Effective mass along ∇x from the ground state's density, in a simple cubic lattice with space group Pn3̄m

In the infinite continuum, H = −∇² + (∇²√ρ)/√ρ has ground state √ρ, where

ρ = 1 − 0.1 C₁ − 0.8 C₂ + 0.35 C₃
C₁ = cos(x + y) − cos(x − y) + cyclic
C₂ = cos x cos y cos z
C₃ = cos 2x sin y sin z + cyclic

For small k along ∇x the lowest band is φ|k|². Bound φ = m/m*, which is also a mean-field condensate's superfluid fraction at this density. “+ cyclic” adds the two images, under x → y → z → x, of all the terms before it in its sum.

Bounds are rounded outwards (lower ones down, upper ones up). Percentages come from the printed numbers.

For periodic u, the state √ρ exp(iκ(x + u)) has energy κ²J, where J = ⟨ρ|∇(x + u)|²⟩ is a mean over the cell. The best u is exact to order κ², so φ = min J. Subdividing the cell proves 0.19 ≤ ρ ≤ 1.83, so φ ≥ 0.19. By Cauchy–Schwarz, any conserved current also gives a lower bound. A uniform one gives φ ≥ 1/⟨1/ρ⟩ ≥ 0.80, and straight streamlines (Leggett) the mean of each line's harmonic mean, φ ≥ 0.82. At fixed x, ρ averages to 1, so no u(x) improves on φ ≤ 1.

Any u has a residual r = ∇·ρ∇(x + u), and correcting it would lower J by exactly ⟨r (−∇·ρ∇)⁻¹ r⟩. Replacing ρ there by its extremes puts the minimum between J − R/0.19 and J − R/1.83, where R = ⟨r (−∇²)⁻¹ r⟩. These 26 waves are needed, with −∇²f = tf:

wave | t | mean square
f₁ = cos x sin y + cos x sin z | 2 | 1/2
f₂ = sin x cos y cos z | 3 | 1/8
f₃ = sin 2x sin y sin z | 6 | 1/8
f₄ = cos x cos 2y sin z + cos x sin y cos 2z | 6 | 1/4
f₅ = sin 2x | 4 | 1/2
f₆ = sin 2y cos z + cos y sin 2z | 5 | 1/2
f₇ = sin 2x cos 2y + sin 2x cos 2z | 8 | 1/2
f₈ = cos 2x sin 2y cos z + cos 2x cos y sin 2z | 9 | 1/4
f₉ = sin x sin 2y sin 2z | 9 | 1/8
f₁₀ = cos 3x sin y + cos 3x sin z | 10 | 1/2
f₁₁ = cos x sin 3y + cos x sin 3z | 10 | 1/2
f₁₂ = sin 2x cos 2y cos 2z | 12 | 1/8
f₁₃ = cos 3y sin 2z + sin 2y cos 3z | 13 | 1/2
f₁₄ = cos 3x cos 2y sin z + cos 3x sin y cos 2z | 14 | 1/4
f₁₅ = sin 2x sin 3y sin z + sin 2x sin y sin 3z | 14 | 1/4
f₁₆ = cos x sin 3y cos 2z + cos x cos 2y sin 3z | 14 | 1/4
f₁₇ = sin 4x | 16 | 1/2
f₁₈ = sin 3x sin 2y sin 2z | 17 | 1/8
f₁₉ = cos 2x cos 3y sin 2z + cos 2x sin 2y cos 3z | 17 | 1/4
f₂₀ = cos 3x sin 3y + cos 3x sin 3z | 18 | 1/2
f₂₁ = sin 4x cos 2y + sin 4x cos 2z | 20 | 1/2
f₂₂ = sin 2x cos 4y + sin 2x cos 4z | 20 | 1/2
f₂₃ = cos 3x sin 3y cos 2z + cos 3x cos 2y sin 3z | 22 | 1/4
f₂₄ = sin 2x sin 3y sin 3z | 22 | 1/8
f₂₅ = sin 4x cos 2y cos 2z | 24 | 1/8
f₂₆ = sin 2x cos 4y cos 2z + sin 2x cos 2y cos 4z | 24 | 1/4

∇x·∇C₁ = −2 f₁, ∇x·∇C₂ = −f₂ and ∇x·∇C₃ = −2 f₃ + f₄. So u = 0 has r = 0.2 f₁ + 0.8 f₂ − 0.7 f₃ + 0.35 f₄ and R = 0.2²×(1/2)/2 + 0.8²×(1/8)/3 + 0.7²×(1/8)/6 + 0.35²×(1/4)/6 ≈ 0.05198, giving 0.726 ≤ φ ≤ 0.972, which gains nothing from below. Next vary u in f₁, f₂, f₃ and f₄.

−∇·(C₁∇f₁) = −f₁ − 6 f₃ + 3 f₄ − 2 f₅ + 2 f₇
−∇·(C₂∇f₁) = (1/2) f₆ + f₈
−∇·(C₃∇f₁) = −(1/4) f₁ − (1/2) f₃ − (1/4) f₄ + (1/2) f₇ + (3/4) f₁₀ − 2 f₁₂ − (5/4) f₁₄ + (5/4) f₁₅
−∇·(C₁∇f₂) = −(3/2) f₆ + (5/2) f₈ − (5/2) f₉
−∇·(C₂∇f₂) = (1/4) f₅ + (1/2) f₇ + (3/4) f₁₂
−∇·(C₃∇f₂) = (1/8) f₆ − (3/8) f₈ − (3/8) f₉ + (5/8) f₁₃ + (7/8) f₁₈ − (7/8) f₁₉
−∇·(C₁∇f₃) = −(3/2) f₁ + (5/2) f₄ − 2 f₅ + 3 f₇ + (7/2) f₁₀ − 4 f₁₂ − (9/2) f₁₄
−∇·(C₂∇f₃) = (3/4) f₉ + (5/4) f₁₈
−∇·(C₃∇f₃) = −(1/8) f₁ + (3/8) f₄ + (5/8) f₁₀ + (5/8) f₁₁ − (7/8) f₁₄ − (7/8) f₁₆ + f₁₇ − (9/8) f₂₀ − (5/4) f₂₁ + (11/8) f₂₃ + (3/2) f₂₅
−∇·(C₁∇f₄) = (3/2) f₁ + 5 f₃ − (5/2) f₄ − 3 f₇ − (7/2) f₁₁ + 8 f₁₂ − (9/2) f₁₅ + (9/2) f₁₆
−∇·(C₂∇f₄) = (1/2) f₆ + (3/4) f₈ + f₁₃ + (5/4) f₁₉
−∇·(C₃∇f₄) = −(1/8) f₁ + (3/4) f₃ + (3/8) f₄ + (1/2) f₅ − (1/2) f₇ − (5/8) f₁₀ + (5/8) f₁₁ + (7/8) f₁₄ − (7/4) f₁₅ − (7/8) f₁₆ + (9/8) f₂₀ + (5/4) f₂₂ − (11/8) f₂₃ + (11/4) f₂₄ − (3/2) f₂₆

With coefficients c₁, c₂, c₃ and c₄, J = 1 − 0.2 c₁ − 0.2 c₂ + 0.175 c₃ − 0.175 c₄ + 1.00625 c₁² + 0.10625 c₁c₃ − 0.19375 c₁c₄ + 0.375 c₂² + 0.75 c₃² − 0.059375 c₃c₄ + 1.5953125 c₄². Near its minimum, u = 0.11 f₁ + 0.27 f₂ − 0.12 f₃ + 0.06 f₄ has J ≈ 0.9463 and
r = 0.003 f₁ − 0.01 f₂ − 0.0125 f₃ − 0.0045 f₄ + 0.0455 f₅ + 0.0156875 f₆ + 0.06725 f₇ + 0.2269375 f₈ − 0.1040625 f₉ − 0.0315 f₁₀ − 0.007875 f₁₁ + 0.335 f₁₂ − 0.0110625 f₁₃ + 0.047 f₁₄ − 0.038375 f₁₅ + 0.008625 f₁₆ + 0.042 f₁₇ − 0.2026875 f₁₈ + 0.1426875 f₁₉ − 0.070875 f₂₀ − 0.0525 f₂₁ − 0.02625 f₂₂ + 0.086625 f₂₃ − 0.05775 f₂₄ + 0.063 f₂₅ + 0.0315 f₂₆.
Then R ≈ 0.00447 (its largest parts being 32% from f₈, 26% from f₁₂ and 6.8% from f₁₈), so 0.922 ≤ φ ≤ 0.944. The best u has the symmetry of ∇x·∇ρ, and all such waves up to a cutoff give:

symmetrized waves in u | J ≤ | φ ≥ | φ ≤ | width/(1 − φ) | time
6 with t ≤ 6 | 0.947 | 0.923 | 0.944 | 35% | 5 ms
14 with t ≤ 12 | 0.9429 | 0.9337 | 0.9419 | 14% | 0.8 ms
32 with t ≤ 21 | 0.9416 | 0.9374 | 0.9412 | 6.4% | 1 ms
73 with t ≤ 38 | 0.94068 | 0.94009 | 0.94062 | 0.89% | 7 ms
161 with t ≤ 67 | 0.940537 | 0.940483 | 0.940532 | 0.082% | 7 ms
358 with t ≤ 116 | 0.9405225 | 0.9405178 | 0.9405220 | 0.0071% | 17 ms
565 with t ≤ 160 | 0.94052137 | 0.94052055 | 0.94052128 | 0.0012% | 32 ms

So 1.06324016 ≤ m*/m ≤ 1.06324099. Second order in ρ − 1 gives 1 − 0.05198, which is provably too high, by about 13% of 1 − φ.

Changing the modulation gives:

ρ | second order | certified φ
1 − 0.05 C₁ − 0.4 C₂ + 0.175 C₃ | 0.9870 | [0.9865, 0.9866]
1 + 0.05 C₁ + 0.4 C₂ − 0.175 C₃ | 0.9870 | [0.9869, 0.9870]
1 − 0.1 C₁ + 0.35 C₃ | 0.9747 | [0.9718, 0.9719]
1 − 0.1 C₁ − 0.8 C₂ | 0.9633 | [0.9612, 0.9613]